Levels of a power plus a logarithm, bounded by its classical partition function

In the continuum in three dimensions, H = −∇² + V(r) (ħ = 1, mass ½), with V(r) = √r + ln r. Bound the lowest level E for ℓ = 0, 1, 2, 3, 7, 8 and 10, from integrals of the Boltzmann factor e^(−tV). Errors, in brackets, are relative to the kinetic energy.

Bounds are rounded outwards (lower ones down, upper ones up). Errors come from the printed numbers, unless stated otherwise.

Dividing out r^ℓ makes each of these levels a ground state in D = 3 + 2ℓ dimensions. There the classical partition function is Z = cJ/t^(D/2), with J = ∫r^(D−1) e^(−tV) dr and c = 2^(1−D)/Γ(D/2). Golden–Thompson gives e^(−tE) ≤ Z for every t (Symanzik's bound). One can instead bound the kinetic energy by the density's entropy (log-Sobolev), and then use Gibbs' variational principle. That raises the bound to E ≥ (D ln(e/2) − ln Z)/t, which is exact for an oscillator. For comparison, Hardy's inequality gives E ≥ min[V + 0.25(D − 2)²/r²]. From above, ψ = e^(−tV/2) has the energy ⟨V⟩ + 0.25t²⟨V′²⟩, where V′ = 1/r + 0.5/√r. Integrals are enclosed in interval arithmetic, and errors are measured from the middle of a validated node count's interval.

For ℓ = 0, D = 3, c = 1/(2√π) and 2.3172 < E < 2.3173, with a kinetic energy near 0.802.
- Hardy's inequality gives the minimum of V + 0.25/r², at r ≈ 0.60, so E ≥ 0.958 (169%).
- Symanzik, at t = 1.9: J ≈ 0.5369 and ln Z ≈ −2.850, so E ≥ 1.500 (102%).
- Log-Sobolev, at t = 1.9: J ≈ 0.53688, so tE is at least about 0.9206 + 2.8503, and E ≥ 1.984 (42%). Numerically, Gibbs' step causes 92% of the unrounded error.
- The trial state, at t = 0.72: ⟨V⟩ ≈ 9.798 and ⟨V′²⟩ ≈ 0.074228, so E ≤ 9.81 (934%).

The log-Sobolev bound in the other sectors:
ℓ | c | t | J | ln Z | lower
1 | 1/(12√π) | 2.8 | 0.21848 | −7.1524 | 3.102 (23%)
2 | 1/(120√π) | 3.7 | 0.12256 | −12.0382 | 3.834 (15%)
3 | 1/(1680√π) | 4.4 | 0.1492 | −16.569 | 4.39 (12%)
7 | 1/(518918400√π) | 7.2 | 1.1700 | −37.2623 | 5.899 (5.6%)
8 | 1/(17643225600√π) | 7.8 | 3.6396 | −42.3883 | 6.181 (5.0%)
10 | 1/(28158588057600√π) | 8.9 | 71.351 | −52.4132 | 6.682 (3.9%)

The other two lower bounds, the trial state's upper bound, and the true level with its uncertified kinetic energy:
ℓ | Hardy | Symanzik | trial state | E between | ⟨T⟩
1 | 2.611 (78%) | 2.571 (82%) | 5.03 (194%) | 3.3041 and 3.3042 | 0.890
2 | 3.492 (51%) | 3.265 (75%) | 5.07 (113%) | 3.9817 and 3.9818 | 0.959
3 | 4.12 (38%) | 3.79 (71%) | 5.30 (77%) | 4.510 and 4.511 | 1.02
7 | 5.73 (20%) | 5.19 (65%) | 6.36 (33%) | 5.9656 and 5.9657 | 1.19
8 | 6.03 (17%) | 5.46 (64%) | 6.59 (29%) | 6.2414 and 6.2415 | 1.22
10 | 6.55 (14%) | 5.92 (63%) | 7.02 (22%) | 6.7326 and 6.7327 | 1.29

Hardy beats Symanzik for ℓ = 1, 2, 3, 7, 8 and 10, but never beats log-Sobolev here.